Building Bazley's bound for ¹Σ⁺, ³Σ⁺ and ³Π in BLi⁶⁺ at R = 1 bohr

Two electrons move in the continuum around fixed nuclei: B and Li are a distance R apart, where R = 1. In atomic units Ĥ = h₁ + h₂ + 1/r₁₂, with h = −∇²/2 − 5/r_B − 3/r_Li. Energies omit the nuclear repulsion, 15/1 = 15. The point group is C∞v, of whose rotations about the z axis only multiples of 45° are used to sort the states. In each of the sectors ¹Σ⁺ (totally symmetric), ³Σ⁺ and ³Π (transforming like x), the levels are E₀ ≤ E₁ ≤ …, with each multiplet counted once. Which configurations carry the lower bound on E₀?

Bounds are rounded outwards (lower ones down, upper ones up). Gaps and percentages come from the printed numbers.

The states of h below −1.65 are counted by the eigenvalues above 1 of its Birman–Schwinger kernel. Expanding that in 1300 Sturmians, with a bound on the rest, shows that eigenvalue number 30 is at most 0.97, so there are only 29: 9×σ + 6×π + 3×δ + φ. Gaussian orbitals |i⟩ approximate those, and 2×σ + 2×π more, marked °, allow for correlation. Bounds on their residuals prove h ≥ Σ eᵢ|i⟩⟨i| − 1.65(1 − P), where P projects on all 35. These are the main ones used below, with their radius about the centre of charge, their mean inverse distance from each kind of centre (which shows where they sit) and their e:

orbital | √⟨r²⟩ | ⟨1/r_B⟩ | ⟨1/r_Li⟩ | e
1σ | 0.495 | 4.95 | 1.04 | −15.552
2σ | 0.744 | 1.25 | 3.10 | −9.351
1π | 0.956 | 1.34 | 1.00 | −5.789
3σ | 1.28 | 1.35 | 0.69 | −5.026
4σ | 1.1 | 1.31 | 1.41 | −4.529
5σ | 1.7 | 0.71 | 1.00 | −3.698
2π | 1.4 | 0.88 | 0.94 | −3.660
3π | 2.1 | 0.68 | 0.57 | −2.865
6σ | 2.5 | 0.66 | 0.43 | −2.550
5π | 2.8 | 0.49 | 0.51 | −2.026
6π | 3.6 | 0.41 | 0.36 | −1.701
10σ° | 1.4 | 2.63 | 1.10 | −1.023
11σ° | 1.3 | 3.90 | 1.70 | −0.704
8π° | 1.6 | 2.09 | 0.92 | 0.117

Without repulsion a configuration has its bare energy, the sum of its e. A state with an electron outside P is only known to lie above −15.552 − 1.65 = −17.202, a ceiling on every bound from these orbitals. Bazley's projection restores part of the repulsion: by Cauchy–Schwarz, 1/r₁₂ is at least the operator that is (Q r₁₂ Q)⁻¹ on a set Q of configurations and 0 elsewhere, so that replacement lowers every level. A bound is set either by an eigenvalue of the matrix inside Q or by something left outside. Q starts from the lowest configuration. Each later step adds the lowest one outside if that holds the bound down, and otherwise the one that gains most at that step. The first few give a certificate: with their bare energies D on a diagonal and a rounded matrix M ≥ Q r₁₂ Q, completing squares in D + M⁻¹ − x leaves as many negative ones as there are eigenvalues below x. That is done with the exact M⁻¹ and shown rounded, without terms under 0.0005, and rounding M and x can leave it a little below the table's row for the same configurations. The conclusions use each table's last row, and not these short certificates.

¹Σ⁺ has 11·12/2 (σ⊗σ) + 8·9/2 (π⊗π) + 3·4/2 (δ⊗δ) + 1·2/2 (φ⊗φ) = 109 configurations. From above, 256 correlated Gaussians give −28.1798, which leaves 2.9242 to recover from bare (1σ)².

added to Q | its bare energy | bound set by | E₀ ≥ | recovered
(1σ)² | −15.552 − 15.552 = −31.104 | Q's matrix | −28.858 | 76.8%
1σ 3σ | −15.552 − 5.026 = −20.578 | Q's matrix | −28.809 | 78.5%
1σ 2σ | −15.552 − 9.351 = −24.903 | Q's matrix | −28.772 | 79.7%
1σ 11σ° | −15.552 − 0.704 = −16.256 | Q's matrix | −28.730 | 81.2%
1σ 10σ° | −15.552 − 1.023 = −16.575 | Q's matrix | −28.701 | 82.2%
1σ 6σ | −15.552 − 2.550 = −18.102 | Q's matrix | −28.656 | 83.7%
1σ 4σ | −15.552 − 4.529 = −20.081 | Q's matrix | −28.641 | 84.2%
all 109 |  | Q's matrix | −28.478 | 89.8%

For the first three, with x = −28.777:

rows of M | rows of M⁻¹, to four decimals | diagonal of D + M⁻¹ − x
0.446  −0.107  −0.098 | 2.3425  0.2183  0.2184 | 0.0155
−0.107  1.085  0.063 | 0.2183  0.9454  −0.0386 | 9.1444
−0.098  0.063  0.988 | 0.2184  −0.0386  1.0363 | 4.9103

The quadratic form is about 9.144(v₂ + 0.024v₁ − 0.004v₃)² + 4.910(v₃ + 0.045v₁)² + 0.0005v₁². Outside Q nothing is below 1σ 4σ at −20.081, so E₀ ≥ −28.777, against the table's −28.772.

³Σ⁺ has 11·10/2 (σ⊗σ) + 8·7/2 (π⊗π) + 3·2/2 (δ⊗δ) = 86 configurations. From above, 256 correlated Gaussians give −23.8372, which leaves 1.0658 to recover from bare 1σ 2σ.

added to Q | its bare energy | bound set by | E₀ ≥ | recovered
1σ 2σ | −15.552 − 9.351 = −24.903 | Q's matrix | −23.941 | 90.3%
1σ 4σ | −15.552 − 4.529 = −20.081 | Q's matrix | −23.926 | 91.7%
1σ 5σ | −15.552 − 3.698 = −19.250 | Q's matrix | −23.917 | 92.5%
2σ 3σ | −9.351 − 5.026 = −14.377 | Q's matrix | −23.910 | 93.2%
2σ 10σ° | −9.351 − 1.023 = −10.374 | Q's matrix | −23.904 | 93.7%
2σ 4σ | −9.351 − 4.529 = −13.880 | Q's matrix | −23.898 | 94.3%
2σ 6σ | −9.351 − 2.550 = −11.901 | Q's matrix | −23.894 | 94.7%
all 86 |  | Q's matrix | −23.868 | 97.1%

For the first three, with x = −23.918:

rows of M | rows of M⁻¹, to four decimals | diagonal of D + M⁻¹ − x
1.040  −0.149  −0.147 | 0.9899  0.1243  0.0745 | 0.0049
−0.149  1.128  0.098 | 0.1243  0.9064  −0.0394 | 4.7434
−0.147  0.098  1.789 | 0.0745  −0.0394  0.5673 | 5.2353

The quadratic form is about 5.235(v₃ + 0.014v₁ − 0.008v₂)² + 4.743(v₂ + 0.026v₁)² + 0.0005v₁². Outside Q nothing is below 1σ 3σ at −20.578, so E₀ ≥ −23.918, against the table's −23.917.

³Π has 11·8 (σ⊗π) + 8·3 (π⊗δ) + 3·1 (δ⊗φ) = 115 configurations. From above, 256 correlated Gaussians give −20.1856, which leaves 1.1554 to recover from bare 1σ 1π.

added to Q | its bare energy | bound set by | E₀ ≥ | recovered
1σ 1π | −15.552 − 5.789 = −21.341 | Q's matrix | −20.329 | 87.6%
1σ 3π | −15.552 − 2.865 = −18.417 | Q's matrix | −20.304 | 89.8%
1σ 8π° | −15.552 + 0.117 = −15.435 | Q's matrix | −20.291 | 90.9%
1σ 6π | −15.552 − 1.701 = −17.253 | Q's matrix | −20.275 | 92.3%
1σ 2π | −15.552 − 3.660 = −19.212 | Q's matrix | −20.264 | 93.2%
1π 3σ | −5.789 − 5.026 = −10.815 | Q's matrix | −20.257 | 93.8%
1σ 5π | −15.552 − 2.026 = −17.578 | Q's matrix | −20.253 | 94.2%
all 115 |  | Q's matrix | −20.216 | 97.4%

For the first three, with x = −20.293:

rows of M | rows of M⁻¹, to four decimals | diagonal of D + M⁻¹ − x
0.989  −0.242  −0.104 | 1.0609  0.1485  0.1276 | 0.0129
−0.242  1.957  −0.266 | 0.1485  0.5480  0.1373 | 2.4240
−0.104  −0.266  1.174 | 0.1276  0.1373  0.8942 | 5.7522

The quadratic form is about 5.752(v₃ + 0.022v₁ + 0.024v₂)² + 2.421(v₂ + 0.060v₁)² + 0.0013v₁². Outside Q nothing is below 1σ 2π at −19.212, so E₀ ≥ −20.293, against the table's −20.291.

Taking out of the full Q every configuration with an orbital of one symmetry lowers the bounds by:

orbitals | ¹Σ⁺ | ³Σ⁺ | ³Π
σ | 2.626 (to bare (1σ)²) | 1.035 (to bare 1σ 2σ) | 1.125 (to bare 1σ 1π)
π | 0.063 | 0.006 | 1.125 (to bare 1σ 1π)
δ | under 0.001 | under 0.001 | 0.005
φ | under 0.001 | unused | under 0.001

The full bounds took 15 s. In the vector that attains each (uncertified), the slack comes from the projected repulsion and from replacing h by e. Those two parts reach from the unrounded bound up to that vector's own true energy, and so need not add up to the gap to the Gaussians' upper bound. That gap is also given relative to the ionization energy (the ion's ground energy, from a separate trial function, less this level's upper bound: −15.548 + 28.179 = 12.631 for ¹Σ⁺, −15.548 + 23.837 = 8.289 for ³Σ⁺, −15.548 + 20.185 = 4.637 for ³Π).

sector | leading weights | true − projected repulsion | ⟨h₁ + h₂⟩ − bare | gap
¹Σ⁺ | (1σ)² 0.991, 1σ 2σ 0.0044, 1σ 3σ 0.0018 | 2.8457 − 2.5406 = 0.3051 | 0.0204 | 0.2982 (2.4%)
³Σ⁺ | 1σ 2σ 0.997, 1σ 4σ 0.0012, 1σ 5σ 0.00032 | 1.0475 − 1.0225 = 0.0250 | 0.0080 | 0.0308 (0.37%)
³Π | 1σ 1π 0.984, 1σ 2π 0.0066, 1σ 3π 0.0062 | 1.1032 − 1.0778 = 0.0254 | 0.0110 | 0.0304 (0.66%)